Finite-size gap criteria for a 4-state chain with a matrix-product ground state

On an infinite chain with the states |0⟩, |1⟩, |2⟩, |3⟩, Ω has amplitudes ⋯A(s₁)A(s₂)⋯, where
A(0) = [[1,1], [0,−1]]
A(1) = [[1,−1], [1,−1]]
A(2) = [[1,1], [−1,1]]
A(3) = [[1,0], [1,1]]
In H = Σhᵢ, each h projects 2 adjacent sites on the kernel of their density matrix in Ω. Bound the bulk gap Δ.

All bounds are rounded outwards (lower ones down, upper ones up). The percentage width comes from the printed bounds, as does the percentage after “at least”, which is rounded down.

The entries of A(s₁)A(s₂) give the 2-site states that occur in Ω:
(1,1): |00⟩ + 2|01⟩ + 2|03⟩ + |10⟩ + 2|12⟩ + |20⟩ + 2|21⟩ + 2|23⟩ + |30⟩ + |31⟩ + |32⟩ + |33⟩
(1,2): −2|01⟩ + 2|02⟩ + |03⟩ + 2|10⟩ − |13⟩ − 2|21⟩ + 2|22⟩ + |23⟩ + |30⟩ − |31⟩ + |32⟩
(2,1): −|01⟩ + |02⟩ − |03⟩ + |10⟩ + 2|12⟩ − |20⟩ − 2|22⟩ + |30⟩ + 2|31⟩ + 2|33⟩
(2,2): |00⟩ + |01⟩ − |02⟩ − |03⟩ + 2|10⟩ − |13⟩ − 2|20⟩ + |23⟩ − 2|31⟩ + 2|32⟩ + |33⟩
They span 4 of 16 dimensions. Products of length 1 span all 2×2 matrices and 2 sites have exactly 4 zero-energy states. So on any longer stretch those differ only by their end indices, and Ω is the infinite chain's only one. The range of h is the orthogonal complement, spanned by these vectors:
|11⟩
|00⟩ − |13⟩ − |32⟩; |12⟩ − |31⟩ − |32⟩; |01⟩ + |02⟩ − |13⟩ − |23⟩; |02⟩ − |20⟩ + |21⟩ − |33⟩; |10⟩ − |12⟩ + |20⟩ − |22⟩; |12⟩ − |23⟩ + |32⟩ − |33⟩; |00⟩ + |03⟩ − |21⟩ − |22⟩ − |30⟩; |00⟩ + |13⟩ + |22⟩ − |23⟩ + |33⟩; |01⟩ + |10⟩ + |13⟩ − |21⟩ − |32⟩; |03⟩ − |13⟩ − |23⟩ − |30⟩ + |33⟩; |03⟩ − |22⟩ − |23⟩ + |30⟩ − |31⟩

H² is H plus anticommutators, and only those of overlapping terms can be negative. Projectors obey {h₁,h₂} ≥ −c(h₁ + h₂), where c² is the largest eigenvalue x < 1 of h₁h₂. Its distinct blocks with such an x above 0:
On the 63 states connected to |000⟩ h₁ and h₂ have ranks 47 and 47; x = 0.292
So c ≤ 0.541: H² ≥ (1 − 2c)H has coefficient −0.082 and fails.

Finite-size criteria. Let εₘ be the least nonzero level of m consecutive terms. Here ε₄ ≥ 0.4210, so for weights wⱼ the translates of (Σwⱼhⱼ)² sum to at least ε₄(Σwⱼ)²H/4, by Cauchy–Schwarz. That sum counts the products of terms n apart with weight qₙ = Σwⱼwⱼ₊ₙ. Compared with q₁H², it lacks only products of commuting terms, which are ≥ 0, and h² = h bounds its excess.
Knabe's flat weights: w = (1, 1, 1, 1), q = (4, 3, 2, 1), so 3H² + H ≥ (4²/4)·0.4210H, and Δ ≥ 0.228.
Gosset and Mozgunov's j(m + 1 − j): w = (2, 3, 3, 2), q = (26, 21, 12, 4), so 21H² + 5H ≥ (10²/4)·0.4210H, and Δ ≥ 0.263.

The transfer map E(X) = ΣA(s)XA(s)ᵀ is [[4,1,1,3], [1,0,−2,1], [1,−2,0,1], [3,−1,−1,4]] on X₁₁,X₁₂,X₂₁,X₂₂. From (x + 2)(x − 1)(x − 2)(x − 7) = 0 its top eigenvalue is λ = 7, with left eigenvector L = diag(1, 1) and right R = [[29,6], [6,25]]. The next in modulus is 2, so the correlation length is 0.798.

One site has density matrix [[91,23,47,4], [23,84,−38,27], [47,−38,108,31], [4,27,31,95]]/378. A single mode Σₓe^(ikx)(Oₓ − ⟨O⟩)Ω is orthogonal to Ω, so Δ is at most its energy f/S, where f and S are the Fourier sums over all x of ⟨O₀†HOₓ⟩ and of the connected Cₓ = ⟨O₀†Oₓ⟩. Cₓ and S come from unrounded values. The 9 best distinct bounds from the |s⟩⟨t|, with k the best multiple of π/2 or π/3 for each O:
O | ⟨O⟩ | C₀, C₁, C₂ | f | k | S | Δ ≤
|0⟩⟨0| | 13/54 | 533/2916, −0.0375, 0.0124 | 0.255 − 0.0393 cos k | π | 883/3024 | 1.01
|0⟩⟨2| | 47/378 | 0.270, −0.00526, 0.00857 | 0.3727 + 0.002652 cos k | π | 0.3015 | 1.23
|0⟩⟨3| | 2/189 | 0.251, 0.0248, 0.00993 | 0.341 + 0.00654 cos k | 0 | 0.321 | 1.09
|1⟩⟨1| | 2/9 | 14/81, −4/81, 8/567 | 0.222 − 0.0473 cos k | π | 14/45 | 0.866
|1⟩⟨3| | 1/14 | 0.246, 29/1764, 37/4116 | 0.338 + 0.00585 cos k | 0 | 659/2205 | 1.16
|2⟩⟨0| | 47/378 | 0.225, −0.00526, 0.00857 | 0.300 + 0.00856 cos k | π | 0.257 | 1.14
|2⟩⟨1| | −19/189 | 0.212, 0.0247, 0.00760 | 0.282 + 0.0249 cos k | 0 | 0.281 | 1.10
|2⟩⟨3| | 31/378 | 0.245, 0.0503, 0.00953 | 0.3030 + 0.01817 cos k | 0 | 0.3768 | 0.853
|3⟩⟨2| | 31/378 | 0.279, 0.0503, 0.00953 | 0.410 + 0.0456 cos k | 0 | 0.411 | 1.11
Optimizing a plane wave of one tensor B that replaces the A's on 1, 2, 3, 4 sites (12, 48, 192, 768 parameters, 4 s) gives Δ ≤ 0.386, 0.3782, 0.3780, 0.3780 at k = π.

The lower bounds from each length follow. A semidefinite program also finds a γ for which H² − γH splits into positive m-term pieces and positive distant products, so Δ ≥ γ.
m | largest matrix | εₘ ≥ | Knabe | Gosset–Mozgunov | unknowns in the program | γ | seconds
2 | 63 | 0.4597 | none | none | 67 | 0.232 | 0.07
3 | 255 | 0.4416 | 0.1624 | 0.196 | 1771 | 0.3696 | 5
4 | 1023 | 0.4210 | 0.228 | 0.263 | – | not run | 1

So 0.3696 ≤ Δ ≤ 0.3780, a width of 2.2% of the upper bound. The level ε₄ exceeds Δ by at least 11%.

Multiplying A(2) by t and rebuilding h gives these brackets, from γ on 3 terms and B on 3 sites:
t | correlation length | Δ
1/3 | 1.11 | 0.218 to 0.228
1/2 | 1.11 | 0.253 to 0.263
1 | 0.798 | 0.369 to 0.378
2 | 2.06 | 0.0486 to 0.0685
3 | 4.08 | 0 to 0.0155